H in a trap and in an electric field of 0.0015, m = 2: from a local energy fitted at a few configurations to a proof

An electron moves at distance r from a nucleus of charge 1 fixed at the origin. A harmonic trap of frequency 0.01 is centred on the origin. An electric field of 0.0015 is parallel to z. E is the lowest level with angular momentum 2 about the z axis. In atomic units
  H = −∇²/2 + V, with V = −1/r + 3z/2000 + r²/20000.
A large variational calculation gives E ≈ −0.0509697 (computed). The task is to prove a lower bound without a basis set.

The configurations are |z| ≤ r. The lowest state is unique and has no nodes beyond those that its symmetry forces, so it is χ times a function of r and z, where χ = (x + iy)². As ∇²χ = 0, ∇²(χf) = χΔf, where Δf = ∇²f + 2∇χ·∇f/χ. Then
  |∇r|² = 1, |∇z|² = 1, ∇r·∇z = z/r, Δr = 6/r, Δz = 0.

The local energy of φ = χ exp(−S) is
  W = Hφ/φ = V + ΔS/2 − |∇S|²/2.
For any state ψ of this form, integration by parts gives ⟨ψ|H − W|ψ⟩ = ∫|∇ψ − ψ∇φ/φ|²/2 ≥ 0, so E ≥ inf W (Barta's inequality). Here S must be finite inside the region. It may have cusps, but no kink across a surface, which would add a delta function to W. It is easy to choose the coefficients that maximize the lowest W on a sample of configurations, but that proves nothing, since the optimum tends to push W down wherever it is not sampled. So minimize W numerically to find a counterexample, a simple configuration where W is lower, add it to the sample, and optimize again. The coefficients are rounded one at a time, optimizing the rest again. Rounding can lower W a little. The final bound is a round number just below inf W, and its gap to E comes from the printed numbers. Where W can diverge, the constraint is that its leading coefficient is not negative. Limits are for ε → 0⁺.

Take S = αr + βz + γ(r² − z²) + δ ln(30 + r + z), for which
  W = (3α − 1)/r + 6γ + 3z/2000 + r²/20000 + 3δ/(r(30 + r + z)) − δ/(30 + r + z)² − δz/(r(30 + r + z)²) − (α + 2γr + δ/(30 + r + z))²/2 − (β − 2γz + δ/(30 + r + z))²/2 − z(α + 2γr + δ/(30 + r + z))(β − 2γz + δ/(30 + r + z))/r.
The last two terms of S were picked by scanning about 35 simple ones, with constants sized from the variational wave function. That scan already optimized S over all configurations, and proved E ≥ −0.05217 with
  S = 0.3834r + 0.08z + 0.00085(r² − z²) − 1.5 ln(30 + r + z).
Here the coefficients are found again from a sample, and the known optimum's gap to E sets how finely to round, and when to stop.

Begin with a sample of typical configurations, drawn at random from the variational wave function and moved to the nearest points of a coarse grid:
  r = 7.5, z = 2.5 (at 71° to +z): W = −α²/2 − αβ/3 − 40αγ/3 − αδ/30 − β²/2 − βδ/30 − 100γ² − γδ/3 − δ²/1200 + 2α/5 + 6γ + 11δ/1200 − 1217/9600
  r = 10, z = 0 (at 90° to +z): W = −α²/2 − 20αγ − αδ/40 − β²/2 − βδ/40 − 200γ² − γδ/2 − δ²/1600 + 3α/10 + 6γ + 11δ/1600 − 19/200
  r = 15, z = −5 (at 109° to +z): W = −α²/2 + αβ/3 − 80αγ/3 − αδ/60 − β²/2 − βδ/60 − 400γ² − 2γδ/3 − δ²/2400 + α/5 + 6γ + 11δ/2400 − 151/2400
  r = 7.5, z = −2.5 (at 109° to +z): W = −α²/2 + αβ/3 − 40αγ/3 − 2αδ/105 − β²/2 − 2βδ/105 − 100γ² − 8γδ/21 − 2δ²/3675 + 2α/5 + 6γ + 8δ/735 − 1289/9600
  r = 12.5, z = −7.5 (at 127° to +z): W = −α²/2 + 3αβ/5 − 16αγ − 2αδ/175 − β²/2 − 2βδ/175 − 200γ² − 16γδ/35 − 2δ²/6125 + 6α/25 + 6γ + 8δ/1225 − 267/3200

Round 1. The best coefficients for the sample are about δ = −71, γ = 0.00059, β = 1.973 and α = 2.2287, and the lowest W in it is then −0.03893. That is above the computed E, so W must be lower somewhere else.
A counterexample is r = ε, z = ε (at the origin, along +z), where
  εW → 3α + δ/10 − 1.
With these coefficients that is −1.4, so W → −∞. Add it to the sample.

Round 2. The best coefficients for the sample are about δ = −3.7, γ = 0.00044, β = 0.146 and α = 0.457, and the lowest W in it is then −0.05181.
A counterexample is r = 10, z = 10 (along +z), where
  W ≈ −0.08 + 0.3α + 6γ + 0.0052δ − (0.7071α + 0.7071β + 0.02828δ)².
With these coefficients that is −0.0630. Add it to the sample.

Round 3. The best coefficients for the sample are about δ = −1.8, γ = 0.00073, β = 0.0896 and α = 0.3934, and the lowest W in it is then −0.05187.
A counterexample is r = 6, z = 6 (along +z), where
  W ≈ −0.155867 + 0.5α + 6γ + 0.010771δ − (0.707107α + 0.707107β + 0.0336718δ)².
With these coefficients that is −0.05309. Add it to the sample.

Round 4. The best coefficients for the sample are about δ = −0.92, γ = 0.00088, β = 0.063 and α = 0.364, and the lowest W in it is then −0.05198.
A counterexample is r = 2, z = 2 (along +z), where
  W ≈ −0.4968 + 1.5α + 6γ + 0.04239δ − (0.7071α + 0.7071β + 0.04159δ)².
With these coefficients that is −0.05404. Add it to the sample.

Round 5. The best coefficients for the sample are about δ = −1.3, γ = 0.00087, β = 0.0742 and α = 0.3767, and the lowest W in it is then −0.05196.
A counterexample is r = 4, z = 4 (along +z), where
  W ≈ −0.2432 + 0.75α + 6γ + 0.018352δ − (0.70711α + 0.70711β + 0.037216δ)².
With these coefficients that is −0.05246. Add it to the sample.

Round 6. The best coefficients for the sample are about δ = −1.5, γ = 0.00086, β = 0.08 and α = 0.3834, and the lowest W in it is then −0.05201.
A counterexample is r = 14, z = −6 (at 115° to +z), where
  W ≈ −0.07063 + 0.2143α + 6γ + 0.005243δ − (0.7071α − 0.303β + 16.16γ + 0.01063δ)² − (0.6389β + 7.667γ + 0.01681δ)².
With these coefficients that is −0.05216. Add it to the sample.

Round 7. The best coefficients for the sample are about δ = −1.5, γ = 0.0008, β = 0.0793 and α = 0.3834, and the lowest W in it is then −0.05211.
A counterexample is r = 15, z = −15 (along −z), where
  W = −α²/2 + αβ − β²/2 + α/5 + 6γ + δ/150 − 187/2400.
With these coefficients that is −0.05268. Add it to the sample.

Round 8. The best coefficients for the sample are about δ = −1.5, γ = 0.00085, β = 0.0802 and α = 0.3834, and the lowest W in it is then −0.05212.
A counterexample is r = 5, z = 5 (along +z), where
  W ≈ −0.19125 + 0.6α + 6γ + 0.01375δ − (0.70711α + 0.70711β + 0.035355δ)².
With these coefficients that is −0.05224. Add it to the sample.

Round 9. The best coefficients for the sample are about δ = −1.6, γ = 0.00086, β = 0.0833 and α = 0.3867, and the lowest W in it is then −0.05214.
No configuration is much lower now. With S = 0.3867r + 0.0833z + 0.00086(r² − z²) − 1.6 ln(30 + r + z), the inequality W ≥ −0.0522, with its denominators cleared, was verified rigorously for all configurations by Bernstein subdivision. That proves E ≥ −0.0522, which leaves a gap of 0.0012 to the computed E. This bound is worse than the −0.05217 that the scan had already proved. Without rounding, the lowest W in the sample could reach −0.05213 (computed). So no coefficients can give more than about that, and the rest of the gap needs more terms.